Band minimum with anisotropic spin–orbit coupling, in a square lattice with plane group p4gm

A spin-½ particle in the infinite plane has H = p² + 0.3 p₁σy − 0.15 p₂σx + V, where p₁ and p₂ are the components of −i∇ along ∇x and across it (on the side of ∇y), and

V = −C₁ + 1.5 C₂ − C₃
C₁ = cos 2x + cos 2y
C₂ = sin 2x sin y − sin x sin 2y
C₃ = sin 3x sin 2y − sin 2x sin 3y

Lengths are in units of a/2π and energies of (2πħ/a)²/2m, for a square of side a. Reciprocal vectors G = (h, j) have integer entries, and |G|² = h² + j². Bound its least energy E₁ over all Bloch vectors.

Bounds are rounded outwards (lower ones down, upper ones up), and squared distances are rounded up. Percentages come from the printed numbers.

Term by term V ≥ −(1×2 + 1.5×2 + 1×2) = −7, and subdividing the cell proves V ≥ v = −4.12. First bound E₀, the least energy of p² + V, whose eigenfunction is positive and so fully symmetric.

function | t = p² | mean square
f₁ = 1 | 0 | 1
f₂ = cos 2x + cos 2y | 4 | 1
f₃ = sin 2x sin y − sin x sin 2y | 5 | 1/2
f₄ = cos 2x cos 2y | 8 | 1/4
f₅ = sin 3x sin 2y − sin 2x sin 3y | 13 | 1/2
f₆ = cos 4x + cos 4y | 16 | 1
f₇ = sin 4x sin y − sin x sin 4y | 17 | 1/2
f₈ = sin 4x sin 3y − sin 3x sin 4y | 25 | 1/2
f₉ = sin 5x sin 2y − sin 2x sin 5y | 29 | 1/2

C₁f₁ = f₂
C₂f₁ = f₃
C₃f₁ = f₅
Vf₁ = −f₂ + 1.5 f₃ − f₅
C₁f₂ = f₁ + 2 f₄ + (1/2) f₆
C₂f₂ = −(1/2) f₃ − (1/2) f₅ + (1/2) f₇
C₃f₂ = −(1/2) f₃ − (1/2) f₈ + (1/2) f₉
Vf₂ = −f₁ − 0.25 f₃ − 2 f₄ − 0.75 f₅ − 0.5 f₆ + 0.75 f₇ + 0.5 f₈ − 0.5 f₉

Orthogonal to f₁ and f₂, p² + V ≥ t + v ≥ 2 − 4.12 = −2.12. So E = −2.121 is a lower bound if the Schur complement of p² + V − E on f₁ and f₂ is nonnegative. Each other function lowers that by at most the product of its couplings over t + v − E, which leaves [[a, b], [b, c]], with
a = 2.121 − 1.125/3.001 − 0.5/11.001 ≥ 1.7006
c = 6.121 − 0.03125/3.001 − 1/6.001 − 0.28125/11.001 − 0.25/14.001 − 0.28125/15.001 − 0.125/23.001 − 0.125/27.001 ≥ 5.8717
|b| = |−1 + 0.1875/3.001 − 0.375/11.001| ≤ 0.9717
As a > 0 and ac ≥ b², E₀ ≥ −2.121. From above, f₁ + u f₂ has energy (−2 u + 4 u²)/(1 + u²), and u = 0.24 gives E₀ ≤ −0.236. More functions give −0.50872 ≤ E₀ ≤ −0.50871.

Without V the least energy is min [p² − 0.3 |p|] = −0.0225, so E₁ ≥ −4.1425. Multiplying the minimizing spinor plane wave by that eigenfunction gives E₁ ≤ E₀ − 0.0225 ≤ −0.5312. Completing squares, H = (p₁ + 0.15σy)² + (p₂ − 0.075σx)² − 0.028125 + V. A gauge field, even a matrix one, can't bring the kinetic energy below that of the spinor's modulus, so this diamagnetic inequality gives E₁ ≥ E₀ − 0.028125 ≥ −0.5369. Or give a share s of p² to the spin terms and the rest to V, and add the two parts' least energies. These rows include the best of s = 0.1, 0.2, …, 0.9:

s | spin part ≥ | lattice part ≥ | E₁ ≥
0.2 | −0.1125 | −0.6400 | −0.7525
0.4 | −0.0563 | −0.8573 | −0.9136

V's symmetries that keep the two axes, with the spin turned to match, and time reversal leave 1/4 of the zone, a quadrilateral with corners Γ = (0, 0), X = (1/2, 0), X′ = (0, 1/2) and M = (1/2, 1/2). Keep 354 spinor waves, and use H ≥ p² − 0.3 |p| − 4.12 on the rest, with |p| ≥ |G| − max |k|, in a Schur complement at energy 0.5, to get a lower matrix. Cut the domain into cells, and let μ be the lower matrix's least eigenvalue at k, which is at most the lowest band there. For any point c, μ − |k − c|² is concave in k, so its least value at the corners bounds the whole cell. With rounded entries, eight triangles give E₁ ≥ −0.5354:

corners | μ there | c | squared distance to c | least difference
Γ, (0, 1/4), (1/4, 1/4) | −0.5152, −0.4962, −0.4842 | (0.09, 0.09) | 0.0162, 0.0337, 0.0512 | −0.5354
Γ, (1/8, 0), (1/8, 1/8) | −0.5152, −0.5320, −0.5234 | (0.12, 0.03) | 0.0153, 0.0010, 0.0091 | −0.5330
(0, 1/4), X′, (1/4, 1/4) | −0.4962, −0.3894, −0.4842 | (0.1, 0.25) | 0.0100, 0.0725, 0.0225 | −0.5067
(1/8, 0), (1/4, 0), (1/8, 1/8) | −0.5320, −0.5248, −0.5234 | (0.16, 0.03) | 0.0022, 0.0090, 0.0103 | −0.5342
(1/8, 1/8), (1/4, 0), (1/4, 1/4) | −0.5234, −0.5248, −0.4842 | (0.19, 0.06) | 0.0085, 0.0072, 0.0397 | −0.5320
(1/4, 0), X, (1/4, 1/4) | −0.5248, −0.4411, −0.4842 | (0.25, 0.04) | 0.0016, 0.0641, 0.0441 | −0.5283
(1/4, 1/4), X′, M | −0.4842, −0.3894, −0.3007 | (0.22, 0.28) | 0.0018, 0.0968, 0.1268 | −0.4862
(1/4, 1/4), X, M | −0.4842, −0.4411, −0.3007 | (0.33, 0.17) | 0.0128, 0.0578, 0.1378 | −0.4989

Ritz's value at about (0.148, 0), found by the bisection below, gives E₁ ≤ −0.532477. The slack is the distance to the best upper bound, as a share of E₀ − E₁ ≈ 0.0238. Now bisect the worst cell repeatedly, each half keeping its parent's bound if that is better. Here the corner values and distances aren't rounded.

method | E₁ ≥ | slack | time
diamagnetic | −0.5369 | 19% | –
sharing, s = 0.2 | −0.7525 | 924% | –
two triangles | −0.5582 | 108% | 0.3 s
eight triangles | −0.5340 | 6.4% | 1.7 s
30 triangles | −0.532483 | 0.025% | 5.9 s

So −0.532483 ≤ E₁ ≤ −0.532477. At Γ the band is at least −0.5152, so the minimum isn't there. The spin terms gain between 1.05 and 1.06 times what they do without V. At other couplings:

spin–orbit terms times | E₀ − E₁ | without V | a near-best k
0.5 | [0.0059, 0.0060] | 0.0056 | (0.07, 0)
1 | [0.0237, 0.0238] | 0.0225 | (0.15, 0)
1.5 | [0.0534, 0.0535] | 0.0506 | (0.22, 0)